A dilute three-dimensional Bose gas with four repulsive steps

Spinless bosons fill space, with ħ = mass = 1 and a pair potential v(r) that is 36 up to r = 0.2, 25 up to r = 0.6, 16 up to r = 0.7, 9 up to r = 1 and 0 beyond. We bound the ground-state energy per particle, e, in the thermodynamic limit, at the densities n = 0.0001, n = 2×10⁻⁷, n = 2×10⁻⁹ and n = 5×10⁻¹⁹.

Bounds on e are rounded outwards (lower ones down, upper ones up), and the gaps between them come from the printed numbers. Each k² is rounded down.

Solve ∇²f = vf outwards, with sinh(κr)/r and cosh(κr)/r, κ = √v: κ = 6 gives f′/f = 2.197 at r = 0.2, κ = 5 gives f′/f = 3.366 at r = 0.6, κ = 4 gives f′/f = 3.005 at r = 0.7 and κ = 3 gives f′/f = 2.1975 at r = 1. Matching 1 − a/r gives the scattering length a = 2.1975/3.1975 = 0.68726. Energies marked * are in units of the dilute limit, 2πna. The mean field would give e* ≤ 6.516.

Dyson's lemma. If −∇²f + vf = k²f has f > 0 and f′ ≥ 0 up to R, then integrating along rays in the other particles' Voronoi cells gives H ≥ k²X/2, where X counts the particles with a neighbour within R. The others form a packing, so their share is at most √2/(nR³) (Hales), and e ≥ k²(1 − share)/2.

From above, take such an f with f′(b) just above 0, scaled to 1 from b on. Its product over pairs has e = (n/2)∫g(v − ½∇²ln f) (Jackson–Feenberg). The bracket is nonnegative, and as f ≤ 1 the pair distribution obeys g ≤ f²/(1 − h)², with h = n∫(1 − f²). So e ≤ e₂/(1 − h)², where e₂ = (n/2)∫(f′² + vf²).

Quantity | n = 0.0001 | n = 2×10⁻⁷ | n = 2×10⁻⁹ | n = 5×10⁻¹⁹
na³ | 0.0000325 | 6.49×10⁻⁸ | 6.49×10⁻¹⁰ | 1.62×10⁻¹⁹
R | 30 | 230 | 1100 | 1.9×10⁶
k² | 0.0000796 | 1.7×10⁻⁷ | 1.55×10⁻⁹ | 3×10⁻¹⁹
packed share | 0.524 | 0.581 | 0.531 | 0.412
e* ≥ | 0.0438 | 0.0412 | 0.0420 | 0.0408
b | 10 | 80 | 400 | 600000
h | 0.0179 | 0.00222 | 0.000553 | 3.11×10⁻⁷
e₂* | 1.0887 | 1.0104 | 1.00207 | 1.0000
e* ≤ | 1.1288 | 1.0150 | 1.0032 | 1.0001

Cells (Lieb–Yngvason). In Neumann cells of side ℓ, keep a share η of the kinetic energy, with gap Δ = ηπ²/(2ℓ²), and turn the rest into UX, with U = (1 − η)k²/2. In the constant state |0⟩ of p particles, let q be the chance that a pair is within R, and q₀ ≤ 1 its value without walls. Then ⟨X⟩ ≥ x = p(q/q₀)(1 − (1 − q₀)^(p−1)), and counting pairs gives ⟨X²⟩/⟨X⟩ ≤ w = min(p, p(p − 1)q[2 + (p − 2)(4q₀ + (p − 3)q)]/x). Since X ≥ X|0⟩⟨0|X/⟨X⟩, the cell's energy Eₚ is at least the smaller root of E² − (Δ + Uw)E + ΔUx, and E₁ = 0. If Eₚ ≥ μp − c up to a p at which Eₚ ≥ μp, superadditivity extends that to all p, and e ≥ μ − c/(nℓ³). The tables show a few p, and their x, w and Eₚ* use unrounded inputs.

n = 0.0001: ℓ = 28, R = 11, k² = 0.00174 and η = 0.37 give Δ* = 5.39, U* = 1.27 and q = 0.1561. Take μ* = 0.2848.
p | 2 | 4 | 6
x | 0.3122 | 1.438 | 2.835
w | 2.000 | 4.000 | 6.000
Eₚ* | 0.2793 | 1.044 | 1.719
Eₚ* − μ*p | −0.2903 | −0.0952 | 0.0102
The worst of all p ≤ 6 is p = 2, so e* ≥ 0.2848 − 0.2903/2.1952, which certifies 0.152.

n = 2×10⁻⁷: ℓ = 270, R = 73, k² = 0.00000539 and η = 0.3 give Δ* = 23.5, U* = 2.18 and q = 0.05985. Take μ* = 0.5407.
p | 2 | 3 | 10 | 16
x | 0.1197 | 0.3443 | 3.908 | 8.403
w | 2.000 | 2.432 | 10.00 | 16.00
Eₚ* | 0.2223 | 0.6270 | 4.970 | 8.668
Eₚ* − μ*p | −0.8591 | −0.9951 | −0.437 | 0.0168
The worst of all p ≤ 16 is p = 3, so e* ≥ 0.5407 − 0.9951/3.9366, which certifies 0.287.

n = 2×10⁻⁹: ℓ = 1500, R = 270, k² = 1.05×10⁻⁷ and η = 0.21 give Δ* = 53.3, U* = 4.80 and q = 0.01978. Take μ* = 0.8186.
p | 2 | 3 | 6 | 13 | 19
x | 0.03956 | 0.1172 | 0.5651 | 2.703 | 5.527
w | 2.000 | 2.124 | 2.760 | 5.994 | 11.06
Eₚ* | 0.1614 | 0.4761 | 2.250 | 9.538 | 15.57
Eₚ* − μ*p | −1.4758 | −1.9797 | −2.6616 | −1.1038 | 0.0166
The worst of all p ≤ 19 is p = 6, so e* ≥ 0.8186 − 2.6616/6.75, which certifies 0.424.

n = 5×10⁻¹⁹: ℓ = 5.8×10⁶, R = 240000, k² = 1.49×10⁻¹⁶ and η = 0.034 give Δ* = 2310, U* = 33.3 and q = 0.0002832. Take μ* = 1.714.
p | 2 | 48 | 96 | 249 | 402
x | 0.0005663 | 0.6345 | 2.547 | 16.86 | 43.04
w | 2.000 | 2.659 | 4.651 | 20.22 | 50.55
Eₚ* | 0.01835 | 20.54 | 82.30 | 528.7 | 1175
Eₚ* − μ*p | −3.40965 | −61.732 | −82.244 | 101.914 | 485.972
The worst of all p ≤ 402 is p = 96, so e* ≥ 1.714 − 82.244/97.556, which certifies 0.870.

Result | n = 0.0001 | n = 2×10⁻⁷ | n = 2×10⁻⁹ | n = 5×10⁻¹⁹
e* ≥, cells reoptimized for Temple's Ux(Δ − Uw)/(Δ − Ux) | 0.124 | 0.256 | 0.396 | 0.869
best gap/upper bound | 87% | 72% | 58% | 13%